A spin-5 Bose gas with collision energies 0, 2, 1, 3, 0, 2: bounds for all particle numbers

N bosons of spin f = 5 share one spatial mode, so each has 11 states. With n_F the number of pairs of total spin F = 0, 2, 4, 6, 8, 10,
H = 2 n₂ + n₄ + 3 n₆ + 2 n₁₀.
Bound the ground-state energy E_N for every N, and the energy per pair e = lim 2E_N/N².

Bounds are rounded outwards (lower ones down, upper ones up), and the certificate's constant and x_F terms down. Gaps and percentages come from the printed numbers.

The energy per pair is linear in the fractions x_F of pairs with each F, and any condensate bounds it from above. In one Zeeman state the x_F are squared Clebsch–Gordan coefficients, and the energies are about 2 for |5⟩, 1.053 for |4⟩, 1.824 for |3⟩, 1.527 for |2⟩, 1.639 for |1⟩ and 1.474 for |0⟩. The lowest has x = (0, 0, 0, 0, 9/19, 10/19). Among all superpositions of two Zeeman states, the following have the two lowest interior minima. The state √p |4⟩ + √(1 − p) |−1⟩ has at most (20/19) p² + 1.6389 (1 − p)² + 1.1041 p(1 − p), which is at most 0.895 at p = 0.685. The state √p |4⟩ + √(1 − p) |0⟩ has at most (20/19) p² + 1.4743 (1 − p)² + 1.7937 p(1 − p), which is at most 1.020 at p = 0.788. Varying all 11 amplitudes gives e ≤ 0.895, with x ≈ (0, 0.015, 0.190, 0.018, 0.467, 0.310).

For k = 1, …, 10, the rank-k multipole's square, N + 2 Σ R_k(F) n_F with the 6j symbol R_k(F) = 11{5 5 F; 5 5 k}, isn't negative. So G_k = Σ R_k(F) x_F ≥ −1/(N − 1), which tends to 0. Minimizing over the x_F under such conditions bounds e from below. Start from e ≥ 0 at x₀ = 1, and each time impose the violated one that gains most. Only the closest runners-up are named, and bounds come from the unrounded minima.
1. G₃ = (−2730 x₀ − 1232 x₂ + 805 x₄ + 1036 x₆ − 924 x₈ + 900 x₁₀)/2730 is −1 there. Imposing G₃ ≥ 0 gives e ≥ 0.534, at x₄ = 132/247 and x₈ = 115/247. In its place, G₁ (which was −1.0) would give no gain, G₅ (which was −1.0) would give no gain and G₇ (which was −1.0) would give no gain.
2. G₇ = (−6630 x₀ + 3366 x₂ − 2720 x₄ + 2439 x₆ + 1089 x₈ + 25 x₁₀)/6630 is −0.143 there. Imposing G₇ ≥ 0 gives e ≥ 0.837, at x₄ ≈ 0.19640, x₈ ≈ 0.48319 and x₁₀ ≈ 0.32041. In its place, G₄ (which was −0.17) would give 0.787, G₁ (which was −0.26) would give 0.695 and G₂ (which was −0.13) would give 0.597.
3. G₂ = (390 x₀ + 277 x₂ + 60 x₄ − 149 x₆ − 174 x₈ + 225 x₁₀)/390 is −0.00051 there. Imposing G₂ ≥ 0 gives e ≥ 0.837, at x₀ ≈ 0.0001, x₄ ≈ 0.1960, x₈ ≈ 0.4829 and x₁₀ ≈ 0.3210.
All 10 now hold. As Σ x_F = 1,
2 x₂ + x₄ + 3 x₆ + 2 x₁₀ ≥ 0.837 + 1.2 G₃ + 0.962 G₇ + 1.32 G₂ + 0.005 x₀ + 0.2786 x₂ + 1.858 x₆,
so for every N, 0.837 N(N − 1) − 3.482 N ≤ 2E_N ≤ 0.895 N(N − 1). This certificate is rounded.

Unrounded, the best condensate has, for k ≤ 8, G₁ ≈ 0.21, G₂ ≈ 0.0037, G₃ ≈ 0.00020, G₄ ≈ 0.038, G₅ ≈ 0.26, G₆ ≈ 0.19, G₇ ≈ 0.014, G₈ ≈ 0.051. With its energy rounded up to 0.895, the excess of 0.058 over 0.837 comes from the certificate's terms (multiplier times value in the unrounded state), led by 1.858·0.0180 for x₆ (58%), 0.962·0.0142 for G₇ (24%), 1.32·0.00369 for G₂ (8%) and 0.2786·0.0152 for x₂ (7%). The other 3% is rounding and smaller terms.

Any q of the bosons have at least the q-particle ground energy, so that energy per pair also bounds e. It can be taken for the plain H, or after subtracting the best multiples of the G_k.
q | levels | e ≥, plain | e ≥, with G_k | gap | time
2 | 6 | 0.000 | 0.837 | 9.4% | 2 ms
3 | 18 | 0.450 | 0.837 | 9.4% | 0.1 s
4 | 55 | 0.568 | 0.838 | 9.2% | 0.4 s
6 | 338 | 0.708 | 0.842 | 8.5% | 1 s
Gaps are shares of 50/33 − 0.895, the gain over the mean pair energy. So 0.842 ≤ e ≤ 0.895, with the lower bound from the row q = 6, whose own certificate isn't printed. With the energy capped at that upper bound, the linear program proves that the optimal condensate has x₀ ≤ 0.013 and a spin per boson, √(30 G₁), of 1.71 to 3.14.

At finite N, the bounds on E_N are:
N | ≥ (same certificate) | ≥ (linear program at this N) | ≤ (diagonalization) | ≤ (condensate)
5 | −0.4 | 1.9 | 6.8 | 9.0
6 | 2.1 | 4.1 | 10.7 | 13.5
8 | 9.5 | 10.7 | 21.5 | 25.1
9 | 14.4 | 15.5 | 28.3 | 32.3
12 | 34.3 | 34.3 | 53.9 | 59.1